Weighted cluster bounds for the infinite-U Hubbard model on the two-leg ladder with flux π at n = 5/6

Spin-½ electrons move on an infinite one-dimensional lattice with sites A and B in each cell, and the operators c are projected so that no site is doubly occupied. Each cell's bonds, with the far end's cell offset in brackets, are of two types:
  α: A–A(1), with t = 1; B–B(1), with t = −1
  β (rungs): A–B, with t = 1
Each site has three bonds.

  H = −Σ_bonds t T_ij,

with T_ij = Σ_σ (c†_iσ c_jσ + h.c.) and n_i = n_i↑ + n_i↓. There are n = 5/6 electrons per site, or 5/3 per cell, and e is the ground-state energy per site. How well do clusters of 2 to 10 sites bound e from below?

Bounds are rounded outwards (lower ones down, upper ones up), and a tiny safety margin can shift even round values. Unless stated otherwise, gaps and percentages come from the printed numbers.

Single bonds. Sharing each site's terms equally among its bonds writes H − μ Σ n_i, with μ = 3, as a sum of two-site operators h.
  α, 2 per cell: h = −T_12 − (n_1 + n_2). With N = 0 to 2 electrons the lowest levels are 0, −2 and −2.
  β, 1 per cell: the same h as α.
A cell has ⟨Σ n_i⟩ = 5/3, so e ≥ [2 × (−2) − 2 + 3 × 5/3]/2 = −0.5000.

Upper bounds come from trial states. Uncorrelated sites, filled at random, have energy 0. A Fermi sea with one fixed spin direction on each site (a net spin of 0.42 per site) gives e ≤ −0.3593. Matrix-product states of bond dimension 16, 40 and 100 give e ≤ −0.4313, −0.4327 and −0.4330. A gap is the distance from a lower bound to −0.4330, relative to the energy 0.4330 gained over the uncorrelated sites.

Anderson's clusters. Averaging a ground state over the lattice's symmetries keeps its energy and gives equivalent terms equal means. All sites are equivalent. Symmetries may change signs of c, so within a type a hopping on a bond of opposite t counts with a minus sign. So if a cluster operator h has the same total coefficient, for each type of term, as one cell of H − μ Σ n_i, then 2e − (5/3)μ = ⟨h⟩, which is at least the lowest level λ of h over all sectors of particle number and Sᶻ. Each bound has its own best μ, and a cluster's means refer to a mixture of the lowest states of h with the right density. The table gives the lower bound on e when each total is shared equally, and when the shares are optimized. Sites are named by position, so B1 is site B of cell 1.
row | sites | shape | bonds | largest sector | equal weights | optimized | gap | seconds
(a) | A0 B0 A1 | path | 1α 1β | 6 | −0.5591 | −0.5001 | 15% | <0.1
(b) | A0 B0 A1 B1 | 4-ring | 2α 2β | 12 | −0.4849 | −0.4849 | 12% | <0.1
(c) | A0 A1 B1 A2 | star | 2α 1β | 12 | −0.5774 | −0.5001 | 15% | <0.1
(d) | A0 B0 A1 B1 A2 | 4-ring, one dangling site | 3α 2β | 30 | −0.5163 | −0.4849 | 12% | 0.1
(e) | A0 B0 A1 B1 A2 B2 | two 4-rings | 4α 3β | 90 | −0.5028 | −0.4828 | 12% | 0.1
(f) | A0 B0 A1 B1 A2 B2 A3 | two 4-rings, one dangling site | 5α 3β | 210 | −0.4990 | −0.4682 | 8.1% | 0.5
(g) | A0 B0 A1 B1 A2 B2 A3 B3 | three 4-rings | 6α 4β | 560 | −0.4735 | −0.4561 | 5.3% | 0.7
(h) | A0 B0 A1 B1 A2 B2 A3 B3 A4 | three 4-rings, one dangling site | 7α 4β | 1680 | −0.4796 | −0.4537 | 4.8% | 3
(i) | A0 B0 A1 B1 A2 B2 A3 B3 A4 B4 | four 4-rings | 8α 5β | 4200 | −0.4663 | −0.4501 | 3.9% | 6
With equal weights (c), (d), (e), (f) and (h) each lose to some smaller cluster. Optimized, (g) with 8 sites beats every equal-weight row.

Number the sites as listed, from 1. Row (d) has bonds α 13 24 35, β 12 34. Its optimized weights, at μ = 2.91, round to
  h = −T_13 + T_24 − 0.5 T_12 − 0.5 T_34 − 1.46 n_1 − 1.45 n_2 − 1.46 n_3 − 1.45 n_4.
With 0, 1, 2, … electrons the lowest levels are about 0.00, −2.58, −5.15, −5.820, −5.820, −5.820. The proved minimum gives e ≥ [−5.8201 + 2.91 × 5/3]/2 ≥ −0.4851. A separate certificate, not shown, has less rounded coefficients, and its own minimum over all particle numbers gives −0.4849.

Row (e) has bonds α 13 24 35 46, β 12 34 56. Its optimized weights, at μ = 2.31, round to
  h = −(T_13 + T_35)/2 + (T_24 + T_46)/2 − 0.56(T_12 + T_56)/2 − 0.44 T_34 − 1.11(n_1 + n_5)/2 − 1.11(n_2 + n_6)/2 − 1.2 n_3 − 1.2 n_4.
The levels are about 0.00, −1.94, −3.45, −4.28, −4.74, −4.816, −4.62. The proved minimum gives e ≥ [−4.8156 + 2.31 × 5/3]/2 = −0.4828.

Row (h) has bonds α 13 24 35 46 57 68 79, β 12 34 56 78. In its certificate, at μ = 2.32, h is the sum over rows of the coefficient times the average of the operators.
operators | equal share | mean at equal shares (uncertified) | optimized coefficient, rounded
T_ij on α bonds, total −2:
  T_13 | 1/7 | 0.29 | −0.24
  −T_24 | 1/7 | 0.30 | −0.24
  T_35 | 1/7 | 0.39 | −0.4
  −T_46 | 1/7 | 0.39 | −0.37
  T_57 | 1/7 | 0.38 | −0.34
  −T_68 | 1/7 | 0.31 | −0.28
  T_79 | 1/7 | 0.18 | −0.13
T_ij on β bonds, total −1:
  T_12 | 1/4 | 0.20 | −0.15
  T_34 | 1/4 | 0.39 | −0.3
  T_56 | 1/4 | 0.39 | −0.35
  T_78 | 1/4 | 0.28 | −0.2
n_i, total −4.64:
  n_1 | 1/9 | 0.89 | −0.28
  n_2 | 1/9 | 0.89 | −0.28
  n_3 | 1/9 | 0.77 | −0.74
  n_4 | 1/9 | 0.77 | −0.71
  n_5 | 1/9 | 0.76 | −0.87
  n_6 | 1/9 | 0.78 | −0.79
  n_7 | 1/9 | 0.81 | −0.53
  n_8 | 1/9 | 0.87 | −0.35
  n_9 | 1/9 | 0.96 | −0.09
The levels are about 0.00, −1.44, −2.72, −3.51, −4.11, −4.49, −4.69, −4.775, −4.774, −4.64. The proved minimum gives e ≥ [−4.7746 + 2.32 × 5/3]/2 ≥ −0.4540. A separate certificate with less rounded coefficients gives −0.4537. Equal weights let ⟨−T_46⟩ exceed ⟨T_79⟩ by 0.21, and the optimum brings both to about 0.30.

Reweighting (h) gains 0.0259, or 56% of its gap at equal weights. By the unrounded bounds of separate runs, reweighting only n_i gives 89% of that gain and only T_ij gives 51%.

The gap 0.0207 of (h) splits among the terms of H by the difference of their uncertified means (each T as on the first bond of its type):
term | coefficient per site | mean in the bound | in the best trial state | part of the gap
T_ij on α bonds | −1 | 0.3037 | 0.2841 | 0.020
T_ij on β bonds | −0.5 | 0.3000 | 0.2979 | 0.001

Result: −0.4501 ≤ e ≤ −0.4330, a gap of 3.9%. The lower bound comes from row (i), by a separate certificate that is not shown. The best mean-field energy found, −0.3593, is too high by 0.0737 to 0.0908.